Ising model on the checkerboard lattice, with J₁, J₂, J₂′, J₃ and J₅′

The infinite checkerboard lattice consists of the integer points (x, y) with x + y odd, with metric R² = x² + y². Only symmetries that also keep the grid of points with x and y both even count. Each site has a spin σ = ±1, and H = Σ J σᵢσⱼ, counting each pair once, with couplings labelled by symmetry class.

class | R² | example | pairs per site
1 | 2 | (1,0) to (0,1) | 2
2 | 4 | (−1,0) to (1,0) | 1
2′ | 4 | (0,1) to (2,1) | 1
3 | 8 | (−1,0) to (1,2) | 2
5′ | 16 | (0,1) to (4,1) | 1

Bound the ground-state energy per site, E₀, for (J₁, J₂, J₂′, J₃, J₅′) = (4, 2, 1, 1, 1), (−4, 1, 2, 1, 1), (5, 4, 3, −4, 2), (3, 2, 1, 2, −2), (−4, −2, 2, −1, 1), (3, −2, −1, 2, 2) and (4, −4, 3, 1, 3).

With spatial averages C = ⟨σᵢσⱼ⟩, the energy per site is E = 2J₁C₁ + J₂C₂ + J₂′C₂′ + 2J₃C₃ + J₅′C₅′. An inequality that holds in every state of a small cluster can be averaged over all the cluster's symmetry images. That makes it a linear constraint on these moments in any configuration, periodic or not. Below, a, b, c, … are the values on a cluster's sites, in order, and brackets give the classes of their pairs. Each step adds a constraint that the last optimum violates, and minimizes E again. The steps were picked from a wider search, with the final certificate known.

For (4, 2, 1, 1, 1), E = 8C₁ + 2C₂ + C₂′ + 2C₃ + C₅′. Term by term, E ≥ −14 at the moments (C₁, C₂, C₂′, C₃, C₅′) = (−1, −1, −1, −1, −1).
On the straight row a (0,−1), b (1,0), c (2,1) [ab, bc in class 1; ac in 3], ⟨(a+b+c)²⟩ = 3 + 4C₁ + 2C₃ ≥ 1, as the sum is odd, so L₁ = 1 + 2C₁ + C₃ ≥ 0. It was −2 at the last optimum; now linear programming gives E ≥ −10 at (−1, −1, −1, 1, −1).
On the right triangle a (−1,0), b (1,0), c (0,1) [ac, bc in 1; ab in 2], (a+b+c)² ≥ 1 gives L₂ = 1 + 2C₁ + C₂ ≥ 0. It was −2; now E ≥ −6 at (−1, 1, −1, 1, −1).
On (1,0), (0,1), (2,1) [ab, ac in 1; bc in 2′], (a+b+c)² ≥ 1 gives L₃ = 1 + 2C₁ + C₂′ ≥ 0. It was −2, but (0, −1, −1, −1, −1) still reaches −6.
On (0,−1), (−2,1), (2,1) [ab, ac in 3; bc in 5′], (a+b+c)² ≥ 1 gives L₄ = 1 + 2C₃ + C₅′ ≥ 0. It was −2; now E ≥ −5 at (−1/2, 0, 0, 0, −1).
The certificate is E + 5 = L₁ + 2L₂ + L₃ + (1/2)L₄ + (1/2)(1 + C₅′), in which no term is negative. From above, a search of periodic cells suggests σ = −1 only where 3x + y ≡ 1, 3 mod 8 (8-site cell). Per cell 12 of 16, 4 of 8, 4 of 8, 8 of 16 and 8 of 8 pairs are antiparallel, which matches the optimum, so E₀ = −5.
Relative to the ordering energy (a uniformly random configuration’s energy minus this one’s), 5, the gap went 180%, 100%, 20%, 20%, 0, and dropping one constraint reopens it to 20% (L₁), 60% (L₂), 20% (L₃) or 20% (L₄). For general couplings the multipliers are J₁ − J₂ − J₂′ on L₁, J₂ on L₂, J₂′ on L₃, (J₂ + J₂′ + 2J₃ − J₁)/2 on L₄ and (J₁ − J₂ − J₂′ − 2J₃ + 2J₅′)/2 on (1 + C₅′). Varying J₃ alone, the proof holds for 1/2 ≤ J₃ ≤ 3/2.

For (−4, 1, 2, 1, 1), E = −8C₁ + C₂ + 2C₂′ + 2C₃ + C₅′. With L₁ to L₄, E ≥ −12 at (1, −1, −1, −1, 1).
On the sites of L₁, (a−b+c)² ≥ 1 gives L₅ = 1 − 2C₁ + C₃ ≥ 0. It was −2; now E ≥ −10 at (1, −1, −1, 1, −1).
On the sites of L₃, (b+c−a)² ≥ 1 gives L₆ = 1 − 2C₁ + C₂′ ≥ 0. It was −2; now E ≥ −6 at (1, −1, 1, 1, −1).
On the sites of L₂, (a+b−c)² ≥ 1 gives L₇ = 1 − 2C₁ + C₂ ≥ 0. It was −2; now E ≥ −5 at (1/2, 0, 0, 0, −1).
The certificate is E + 5 = (1/2)L₄ + L₅ + 2L₆ + L₇ + (1/2)(1 + C₅′). Take σ = −1 only where x − y ≡ 1, 3 mod 8 (8-site cell). Per cell 4 of 16, 4 of 8, 4 of 8, 8 of 16 and 8 of 8 pairs are antiparallel, which matches the optimum, so E₀ = −5.
Relative to the ordering energy, 5, the gap went 140%, 100%, 20%, 0, and dropping one constraint reopens it to 20% (L₄), 20% (L₅), 60% (L₆) or 20% (L₇). As C₁ = 1/2 + (1/4)L₄ − (1/2)L₅ − (1/4)(1 + C₅′), any configuration within ε of E₀ has 1/2 − (1/2)ε ≤ C₁ ≤ 1/2 + (1/2)ε.

For (5, 4, 3, −4, 2), E = 10C₁ + 4C₂ + 3C₂′ − 8C₃ + 2C₅′. With L₁ to L₇, E ≥ −17 at (0, −1, −1, 1, −1).
On the sites of L₄, (b+c−a)² ≥ 1 gives L₈ = 1 − 2C₃ + C₅′ ≥ 0. It was −2; now E ≥ −13 at (0, −1, −1, 1, 1).
The certificate is E + 13 = 4L₂ + L₃ + 2L₈ + 2(1 + C₂′) + 4(1 − C₃). Take σ = −1 only where x + y ≡ 1 mod 4 (4-site √2×√2 cell). Per cell 4 of 8, 4 of 4, 4 of 4, 0 of 8 and 0 of 4 pairs are antiparallel, which matches the optimum, so E₀ = −13.
Relative to the ordering energy, 13, the gap went 31%, 0, and dropping one constraint reopens it to 31% (L₂), 15% (L₃) or 31% (L₈). The simpler choice of σ = −1 only where x ≡ 0 mod 2 (2-site cell) has moments (−1, 1, 1, 1, 1), so the certificate's nonzero term is 1 + C₂′ = 2, and it lies 2·2 = 4 above the lower bound.

For (3, 2, 1, 2, −2), E = 6C₁ + 2C₂ + C₂′ + 4C₃ − 2C₅′. With L₁ to L₈, E ≥ −9 at (0, −1, −1, −1, 1).
On (−1,0), (1,0), (1,2) [ab in 2; bc in 2′; ac in 3], (a+b+c)² ≥ 1 gives L₉ = 1 + C₂ + C₂′ + C₃ ≥ 0. It was −2; now E ≥ −7 at (0, −1, 1, −1, 1).
The certificate is E + 7 = 3L₁ + L₉ + (1 + C₂) + 2(1 − C₅′). Take σ = −1 only at (1,0), (0,1), (2,1), (1,2), with periods (4,0), (0,4) (8-site 2×2 cell). Per cell 8 of 16, 8 of 8, 0 of 8, 16 of 16 and 0 of 8 pairs are antiparallel, which matches the optimum, so E₀ = −7.
Relative to the ordering energy, 7, the gap went 29%, 0, and dropping one constraint reopens it to 29% (L₁) or 29% (L₉). For general couplings the multipliers are 2J₃ − J₂′ on L₁, J₁ + J₂′ − 2J₃ on L₂, J₂′ on L₉, J₂ + 2J₃ − J₁ − 2J₂′ on (1 + C₂) and −J₅′ on (1 − C₅′). Varying J₃ alone, the proof holds for 3/2 ≤ J₃ ≤ 2.

For (−4, −2, 2, −1, 1), E = −8C₁ − 2C₂ + 2C₂′ − 2C₃ + C₅′. With L₁ to L₉, E ≥ −9 at (1, 1, 1, 1, 1).
The certificate is E + 9 = 2L₆ + L₈ + 4(1 − C₁) + 2(1 − C₂). Take σ = +1 everywhere. Per cell 0 of 4, 0 of 2, 0 of 2, 0 of 4 and 0 of 2 pairs are antiparallel, which matches the optimum, so E₀ = −9.
Relative to the ordering energy, 9, dropping one constraint reopens the gap to 44% (L₆) or 22% (L₈). For general couplings the multipliers are J₂′ on L₆, J₅′ on L₈, −2J₁ − 2J₂′ on (1 − C₁), −J₂ on (1 − C₂) and −2J₃ − 2J₅′ on (1 − C₃). Varying J₅′ alone, the proof holds for 0 ≤ J₅′ ≤ 1.

For (3, −2, −1, 2, 2), E = 6C₁ − 2C₂ − C₂′ + 4C₃ + 2C₅′. With L₁ to L₉, E ≥ −8 at (−1/2, 1, 1, 0, −1).
On the sites of L₉, (a−b+c)² ≥ 1 gives L₁₀ = 1 − C₂ − C₂′ + C₃ ≥ 0. It was −1; now E ≥ −7 at (−1/2, 1, 0, 0, −1).
On a (3,0), b (1,0), c (0,1), d (4,1) [bc, da in 1; ab in 2; cd in 5′], one of a = b, b ≠ c, c ≠ d, d ≠ a must fail. Their failure rates obey (1 − C₂)/2 + 2(1 + C₁)/2 + (1 + C₅′)/2 ≥ 1, or L₁₁ = 2 + 2C₁ − C₂ + C₅′ ≥ 0. It was −1; now E ≥ −6 at (−1/2, 0, 1, 0, −1).
On (−2,1), (0,1), (2,1) [ab, bc in 2′; ac in 5′], (a−b+c)² ≥ 1 gives L₁₂ = 1 − 2C₂′ + C₅′ ≥ 0. It was −2; now E ≥ −29/5 at (−2/5, 3/5, 1/5, −1/5, −3/5).
On a (0,−1), b (−1,0), c (1,0), d (−2,1), e (0,1), f (2,1), add these lines, whose means follow the arrows:
  2(bd + cf) + ab + ac − (be + ce) → 4C₁
  −2(ae + bc) → −4C₂
  −2(de + ef) → −4C₂′
  2(ad + af) → 4C₃
  2df → 2C₅′
Over 2⁶ states the least sum is −6, so L₁₃ = 3 + 2C₁ − 2C₂ − 2C₂′ + 2C₃ + C₅′ ≥ 0. It was −2/5; now E ≥ −17/3 at (−1/3, 1, −1/3, −1/3, −1/3).
On (1,0), (3,0), (0,1) [ac in 1; ab in 2; bc in a further class 4, with R² = 10], (a−b+c)² ≥ 1 gives 1 + C₁ − C₂ − C₄ ≥ 0. On a (−1,0), b (−2,1), c (0,1), d (2,1), e (1,2) [ab, ac, ce, de in 1; bc, cd in 2′; ae in 3; ad, be in 4; bd in 5′], ⟨(a+b+c+d+e)²⟩ = 5 + 8C₁ + 4C₂′ + 2C₃ + 2C₅′ + 4C₄ ≥ 1, so 2 + 4C₁ + 2C₂′ + C₃ + C₅′ + 2C₄ ≥ 0. Adding these two with weights 2 and 1 cancels C₄ and leaves L₁₄ = 4 + 6C₁ − 2C₂ + 2C₂′ + C₃ + C₅′ ≥ 0. It was −4/3; now E ≥ −39/7 at (−3/7, 3/7, 1/7, −1/7, −5/7).
On a (1,−2), b (0,−1), c (2,−1), d (−1,0), e (1,0), f (3,0), g (−2,1), k (0,1), l (2,1), m (4,1), o (−1,2), p (1,2), r (3,2), s (0,3), t (2,3), u (1,4), add:
  2(ab + ac + bd + be + ce + cf + dg + dk + ek + el + fl + fm + go + ko + kp + lp + lr + mr + os + ps + pt + rt + su + tu) → 48C₁
  −(bk + cl + de + ef + ks + lt + op + pr) → −8C₂
  −4(ep + kl) → −8C₂′
  3(bl + ck + dp + eo + er + fp + kt + ls) + 2(ad + af + bg + cm + gs + mt + ou + ru) → 40C₃
  4(ap + eu + gl + km) → 16C₅′
  2(br + co + dt + fs) − 2(ag + am + gu + mu) → 0, in a further class 6, with R² = 18
Over 2¹⁶ states the least sum is −40, so L₁₅ = 5 + 6C₁ − C₂ − C₂′ + 5C₃ + 2C₅′ ≥ 0. It was −2/7; now E ≥ −27/5 at (−7/15, 7/15, 1/5, −1/15, −3/5).
The certificate is E + 27/5 = (1/5)L₁₁ + (2/5)L₁₃ + (1/5)L₁₄ + (3/5)L₁₅. Take σ = −1 only where 4x − y ≡ 0, 1, 2, 3, 5, 7, 9, 11, 13, 14, 15, 16, 22, 23, 24 mod 30 (30-site cell). Per cell 44 of 60, 8 of 30, 12 of 30, 32 of 60 and 24 of 30 pairs are antiparallel, which matches the optimum, so E₀ = −27/5.
Relative to the ordering energy, 27/5, the gap went 48%, 30%, 11%, 7.4%, 4.9%, 3.2%, 0, and dropping one constraint reopens it to 0.26% (L₁₁), 2.7% (L₁₃), 4.9% (L₁₄) or 3.2% (L₁₅). The simpler choice of σ = −1 only where 3x + y ≡ 1, 3 mod 8 (8-site cell) has moments (−1/2, 0, 0, 0, −1), so the certificate's nonzero term is L₁₃ = 1, and it lies (2/5)·1 = 2/5 above the lower bound.

For (4, −4, 3, 1, 3), E = 8C₁ − 4C₂ + 3C₂′ + 2C₃ + 3C₅′. With L₁ to L₁₅, E ≥ −43/5 at (1/10, 1, −4/5, 0, −1).
On the sites of L₉, (b+c−a)² ≥ 1 gives L₁₆ = 1 − C₂ + C₂′ − C₃ ≥ 0. It was −4/5; now E ≥ −8 at (−1/6, 2/3, −1/3, 0, −1).
On the sites of L₁₂, (a+b+c)² ≥ 1 gives L₁₇ = 1 + 2C₂′ + C₅′ ≥ 0. It was −2/3, but (−1/7, 1, −1/7, −1/7, −5/7) still reaches −8.
On a (−1,−2), b (1,−2), c (3,−2), d (−2,−1), e (0,−1), f (2,−1), g (4,−1), k (−1,0), l (1,0), m (3,0), o (−2,1), p (0,1), r (2,1), s (4,1), t (−1,2), u (1,2), v (3,2), add:
  4(be + bf + pu + ru) + 2(ad + cg + el + fl + lp + lr + ot + sv) + dk + gm + ko + ms → 36C₁
  −2(ab + bc + do + ep + fr + gs + kl + lm + tu + uv) → −20C₂
  2(bl + ef + lu + pr) → 8C₂′
  dp + eo + er + fp + fs + gr → 6C₃
  2(bu + df + eg + or + ps) → 10C₅′
Over 2¹⁷ states the least sum is −32, so L₁₈ = 16 + 18C₁ − 10C₂ + 4C₂′ + 3C₃ + 5C₅′ ≥ 0. It was −8/7; now E ≥ −84/11 at (−3/11, 7/11, −1/11, −1/11, −9/11).
On a cluster of 17 sites, optimized weights (not listed), checked on all 2¹⁷ states, give L₁₉ = 45 + 54C₁ − 22C₂ + 20C₂′ + 13C₃ + 18C₅′ ≥ 0. It was −16/11; now E ≥ −68/9 at (−11/63, 17/21, −5/63, −5/63, −53/63).
The certificate is E + 68/9 = (2/9)L₄ + (7/18)L₁₇ + (5/18)L₁₈ + (1/18)L₁₉. Take σ = −1 only at (0,−1), (4,−1), (−1,0), (1,0), (3,0), (0,1), (4,1), (0,3), (4,3), with periods (6,0), (0,6) (18-site 3×3 cell). Per cell 20 of 36, 0 of 18, 12 of 18, 24 of 36 and 12 of 18 pairs are antiparallel, and the moments are (−1/9, 1, −1/3, −1/3, −1/3), so E₀ = −68/9.
Relative to the ordering energy, 68/9, the gap went 14%, 5.9%, 5.9%, 1.1%, 0, and dropping one constraint reopens it to 0.64% (L₄), 1.1% (L₁₇), 1.7% (L₁₈) or 1.1% (L₁₉). The simpler choice of σ = −1 only where 3x + y ≡ 1, 3 mod 8 (8-site cell) has moments (−1/2, 0, 0, 0, −1), so the certificate's nonzero term is L₁₈ = 2, and it lies (5/18)·2 = 5/9 above the lower bound.

The searches whose results were kept took 2 s.